Delsarte–Yudin bounds for 83 particles on the sphere S² with the logarithmic repulsion −ln r

N = 83 classical particles lie on the unit sphere in ℝ³, and r is the chord between two. The energy E sums −ln r over all 3403 pairs, and E₀ is its minimum.

Bounds are rounded outwards (lower ones down, upper ones up). Gaps come from the printed bounds.

With t = x·y = 1 − r²/2, a pair has f(t) = −½ ln(2 − 2t). The zonal polynomials of S² are P₁ = t, P₂ = (3t² − 1)/2, P₃ = (5t³ − 3t)/2, P₄ = (35t⁴ − 30t² + 3)/8, P₅ = (63t⁵ − 70t³ + 15t)/8, P₆ = (231t⁶ − 315t⁴ + 105t² − 5)/16, … By the addition theorem, each structure factor S_k = 1 + (2/83) Σ_pairs P_k(t) is a sum of squares. For h = Σ c_k P_k,
E = 3444.5 c₀ − 41.5 h(1) + Σ_pairs (f − h) + 41.5 Σ_(k≥1) c_k S_k,
so E₀ ≥ 3444.5 c₀ − 41.5 h(1) if h ≤ f and c₁, c₂, … ≥ 0.

Where should h touch f? The uniform moments are ⟨t^j⟩ = 0, 1/3, 0, 1/5, 0, 1/7, 0, 1/9, 0, … If S₁ to S_m vanished, a particle's 82 partners would have Σ t^j = 83⟨t^j⟩ − 1 = −1, 80/3, −1, 78/5, −1, 76/7, −1, 74/9, −1, … up to j = m. Rule m, the Gauss or Radau quadrature for these sums, puts w partners at each root t of a polynomial. As f's derivatives are nonnegative, its Hermite interpolant there is an h ≤ f. Each has c_k ≥ 0, and proves E₀ ≥ 41.5 Σ w f. The last column is the rule's own 1 + Σ w P_(m+1)(t), which no real configuration can make negative. The table skips some m, and its entries are calculated from the unrounded t and w.
m | polynomial | t (w) | f(t) | lower bound | S_(m+1)
1 | 82t + 1 | −0.012 (82) | −0.3526 | −1201 | −40
2 | (t + 1)(243t − 77) | −1 (20.49), 0.317 (61.51) | −0.6931, −0.1560 | −988 | −44
3 | 237t² + 6t − 77 | −0.583 (40.97), 0.557 (41.03) | −0.5762, 0.06106 | −876 | −30
4 | (t + 1)(385t² − 142t − 77) | −1 (9.1), −0.299 (41.97), 0.668 (30.93) | −0.6931, −0.4775, 0.2050 | −830.5 | −32
5 | 370t³ + 15t² − 216t − 3 | −0.778 (22.73), −0.014 (36.38), 0.751 (22.88) | −0.6342, −0.3535, 0.3487 | −801.0 | −25
7 | 2345t⁴ + 140t³ − 1950t² − 60t + 189 | −0.863 (14.21), −0.350 (26.64), 0.319 (26.67), 0.835 (14.48) | −0.6578, −0.4967, −0.1543, 0.5534 | −775.4 | −21
11 | 10857t⁶ + 1386t⁵ − 14175t⁴ − 1260t³ + 4515t² + 210t − 205 | −0.934 (6.94), −0.669 (14.61), −0.257 (18.96), 0.210 (19), 0.624 (14.78), 0.898 (7.7) | −0.6764, −0.6028, −0.4608, −0.2289, 0.1430, 0.7970 | −761.08 | −15
15 | degree 8 | −0.964 (3.84), −0.814 (8.47), …, 0.436 (13.03), 0.717 (10.09), 0.913 (6) | −0.6840, −0.6443, …, −0.06049, 0.2847, 0.8730 | −759.260 | −1.9
16 | degree 9 | −1 (0.68), −0.937 (4.5), …, 0.440 (12.84), 0.718 (10.01), 0.913 (5.98) | −0.6931, −0.6772, …, −0.05664, 0.2867, 0.8737 | −759.251 | 12
At m = 17, the rule has a root outside (−1, 1). Rule 16 has S₁₈ = 12, S₁₉ = −10, S₂₀ = 0.38, S₂₁ = −0.30, S₂₂ = −0.13.

For an explicit h of degree 5, round the nodes to −0.8, −0.8, 0, 0, 0.8, 0.8 (doubled where h is tangent). Calculated unrounded and shown to 4 decimals, f's divided differences are
order 0: −0.6405, −0.6405, −0.3466, −0.3466, 0.4581, 0.4581
order 1: 0.2778, 0.3674, 0.5, 1.0059, 2.5
order 2: 0.112, 0.1658, 0.6324, 1.8676
order 3: 0.0673, 0.2916, 1.5441
order 4: 0.1402, 0.7828
order 5: 0.4016
h = −0.6405 + 0.2778(t + 0.8) + 0.112(t + 0.8)² + 0.0673(t + 0.8)²t + 0.1402(t + 0.8)²t² + 0.4016(t + 0.8)²t²(t − 0.8)
= −0.3466 + 0.5t + 0.1037t² + 0.0346t³ + 0.4615t⁴ + 0.4016t⁵
= −0.2197 + 0.6929 P₁ + 0.3329 P₂ + 0.1923 P₃ + 0.1055 P₄ + 0.051 P₅.
Here f − h = (t + 0.8)²t²(t − 0.8)² f⁽⁶⁾(ξ)/720 ≥ 0, h(1) = 1.155 and E₀ ≥ −805.

Rule 16 violates S₁₉ ≥ 0. Linear programs go further, with h ≤ f proved in interval arithmetic.
degree | k > 16 held at S_k ≈ 0 | nearest shells t (w) with w ≥ 0.01, uncertified | lower bound | next S_k ≤ −0.002 (k ≤ 42) | seconds
19 | 19 | 0.442 (12.73), 0.719 (9.98), 0.913 (5.98) | −759.249 | S₂₀ = −7.4 | 0.09
20 | 19, 20 | 0.446 (12.48), 0.719 (9.93), 0.913 (5.97) | −759.246 | S₂₁ = −8.4 | 0.09
21 | 19, 20, 21 | 0.464 (10.95), 0.722 (9.71), 0.913 (5.94) | −759.233 | S₂₂ = −5.2 | 0.1
22 | 19, 20, 21, 22 | 0.484 (8.68), 0.723 (9.56), 0.913 (5.93) | −759.229 | S₂₃ = −7.6 | 0.1
42 | 19, 20, 21, 22, 23, 24, 25, 26, 27, 31, 32, 36, 37, 38, 39, 40, 41, 42 | 0.674 (5.58), 0.752 (5.14), 0.914 (5.81) | −759.191 | – | 0.2

The best of 1000 numerical descents has, numerically, the point group C2, 42 kinds of site and the Delaunay coordinations 5 (×14), 6 (×67), 7 (×2), with t from −1 to 0.929. Its verified energy gives −759.191 ≤ E₀ ≤ −759.035. Random positions average −657.3, so the correlation energy (the amount that the upper bound saves) is 101.7. Relative to the correlation energy, the gap is 435% at degree 1, 225% at 2, 115% at 3, 70% at 4, 41% at 5, 16% at 7, 2.0% at 11, 0.22% at 15, 0.21% at 16, 0.21% at 19, 0.21% at 20, 0.19% at 21, 0.19% at 22 and 0.15% at 42.

Of the remaining gap of 0.156, Σ (f − h) supplies 49.4% (all shares are uncertified, and from unrounded values). Here the trial's pairs are assigned to the relaxed optimum's nearest shell in t, for the first 7 of 17:
r | partners, relaxed | partners, trial | share of gap
0.415 | 5.81 | 5.9 | 36.7%
0.704 | 5.14 | 5.06 | 2.9%
0.807 | 5.58 | 6.05 | 0.5%
1.042 | 8.69 | 7.86 | 0.1%
1.142 | 3.84 | 3.64 | under 0.1%
1.196 | 1.73 | 3.35 | under 0.1%
1.338 | 9.26 | 6.92 | under 0.1%
The S_k supply 50.6%, with 19.6% from those that the next table leaves out. Forbidding P_k at degree 42 adds the last column to the relative gap. A 0 means zero within the solvers' tolerance.
k | c_k | relaxed S_k | trial S_k | share of gap | loss
1 | 0.732 | 0 | 0 | 0% | 1200%
2 | 0.388 | 0 | 1.4×10⁻⁶ | under 0.1% | 366%
8 | 0.0465 | 0 | 0.0060 | 7.5% | 12%
12 | 0.00776 | 0 | 0.053 | 11.0% | 1.5%
14 | 0.00179 | 0 | 0.072 | 3.5% | 0.33%
15 | 0.000647 | 0 | 0.19 | 3.4% | 0.083%
16 | 0 | 2.9 | 5.3 | 0% | 0
17 | 0 | 11 | 6.3 | 0% | 0
18 | 0 | 0.75 | 0.83 | 0% | 0
19 | 0.000273 | 0 | 0.77 | 5.6% | 0.035%

No slack term can exceed the gap, so a ground state has every r ≥ 0.19 (by interval bounds on the last f − h; the trial's least is 0.376) and S₁ ≤ 0.156/(41.5c₁) ≤ 0.0052, or |Σx| ≤ 0.66.